Ising model on the AlB₂-type lattice, with J₁, J₂, W and h

The infinite AlB₂-type lattice consists of the integer points (x, y, z) with z even and x − y divisible by 3 (type A), or z odd and x − y not divisible by 3 (type B), with metric R² = 2x² + 2xy + 2y² + z². Each site has a spin σ = ±1, and H = Σ J σᵢσⱼ + Σ W σᵢσⱼσₖ − Σ h σᵢ, counting each pair once, with couplings labelled by symmetry class. W acts on every image of the triangle (0,0,0), (1,0,1), (0,1,1) (4 per site).

class | R² | example | pairs per site
1 | 2 | (1,0,1) to (0,1,1), B–B | 1
2 | 3 | (0,0,0) to (1,0,1), A–B | 4

Bound the ground-state energy per site, E₀, for (J₁, J₂, W, h) = (3, 1, −1, 1), (3, 2, −1, 1) and (3, 2, 1, 1).

With spatial averages M = ⟨σ⟩, C = ⟨σᵢσⱼ⟩ and T = ⟨σᵢσⱼσₖ⟩, the energy per site is E = J₁C₁ + 4J₂C₂ + 4WT − (1/3)hM_A − (2/3)hM_B. An inequality that holds in every state of a small cluster can be averaged over all the cluster's symmetry images. That makes it a linear constraint on these moments in any configuration, periodic or not. Below, a, b, c, … are the values on a cluster's sites, in order, and brackets give the classes of their pairs. Each step adds a constraint that the last optimum violates, and minimizes E again. The steps were picked from a wider search, with the final certificate known.

For (3, 1, −1, 1), E = −(1/3)M_A − (2/3)M_B + 3C₁ + 4C₂ − 4T. Term by term, E ≥ −12 at the moments (M_A, M_B, C₁, C₂, T) = (1, 1, −1, −1, 1).
On the pair a (0,0,0), b (1,0,1) [types AB; in class 2], L₁ = ⟨(1−a)(1−b)⟩ = 1 − M_A − M_B + C₂ ≥ 0. It was −2 at the last optimum; now linear programming gives E ≥ −34/3 at (−1, 1, −1, −1, 1).
On (1,0,1), (0,1,1) [types BB; in class 1], L₂ = ⟨(1−a)(1−b)⟩ = 1 − 2M_B + C₁ ≥ 0. It was −2; now E ≥ −11 at (0, 0, −1, −1, 1).
On the triangle a (0,0,0), b (1,0,1), c (0,1,1) [types ABB; bc in class 1; ab, ac in 2], ⟨(a+b+c)²⟩ = 3 + 2C₁ + 4C₂ ≥ 1, as the sum is odd, so L₃ = 1 + C₁ + 2C₂ ≥ 0. It was −2; now E ≥ −22/3 at (1, 0, −1, 0, 1).
On (0,0,0), (1,0,1), (0,1,1) [types ABB; bc in 1; ab, ac in 2; abc in T], L₄ = ⟨(1−a)(1−b)(1−c)⟩ = 1 − M_A − 2M_B + C₁ + 2C₂ − T ≥ 0. It was −2; now E ≥ −20/3 at (1, −1, −1, 0, 1).
The certificate is E + 20/3 = (5/3)L₃ + (1/3)L₄ + (1 + C₁) + (11/3)(1 − T), in which no term is negative. From above, a search of periodic cells suggests σ = +1 only where x − y ≡ 1 mod 3 (3-site cell). Per cell 3 of 3 and 6 of 12 pairs are antiparallel, and the moments are (−1, 0, −1, 0, 1), so E₀ = −20/3.
Relative to the ordering energy (a uniformly random configuration’s energy minus this one’s), 20/3, the gap went 80%, 70%, 65%, 10%, 0, and dropping one constraint reopens it to 50% (L₃) or 10% (L₄).

For (3, 2, −1, 1), E = −(1/3)M_A − (2/3)M_B + 3C₁ + 8C₂ − 4T. With L₁ to L₄, E ≥ −26/3 at (1, −1, 1, −1, 1).
The certificate is E + 26/3 = (8/3)L₃ + (1/3)L₄ + 2(1 + C₂) + (11/3)(1 − T). Take σ = +1 on type A and σ = −1 on type B. Per cell 0 of 3 and 12 of 12 pairs are antiparallel, which matches the optimum, so E₀ = −26/3.
Relative to the ordering energy, 26/3, dropping one constraint reopens the gap to 62% (L₃) or 7.7% (L₄). For general couplings the multipliers are (3J₁ − h)/3 on L₃, h/3 on L₄, 0 on (1 + M_B), 4J₂ − 2J₁ on (1 + C₂) and (−12W − h)/3 on (1 − T). Varying h alone, the proof holds for 0 ≤ h ≤ 9.

For (3, 2, 1, 1), E = −(1/3)M_A − (2/3)M_B + 3C₁ + 8C₂ + 4T. With L₁ to L₄, E ≥ −28/3 at (−1, 1, 1, −1, −1).
The certificate is E + 28/3 = (1/3)L₁ + (1/6)L₂ + (17/6)L₃ + 2(1 + C₂) + 4(1 + T). Take σ = −1 on type A and σ = +1 on type B. Per cell 0 of 3 and 12 of 12 pairs are antiparallel, which matches the optimum, so E₀ = −28/3.
Relative to the ordering energy, 28/3, dropping one constraint reopens the gap to 57% (L₃). Dropping just L₁ or L₂ costs nothing. As C₁ = 1 + L₃ − 2(1 + C₂), and C₁ ≤ 1 always, any configuration within ε of E₀ has 1 − ε ≤ C₁ ≤ 1.

The searches whose results were kept took 1 s.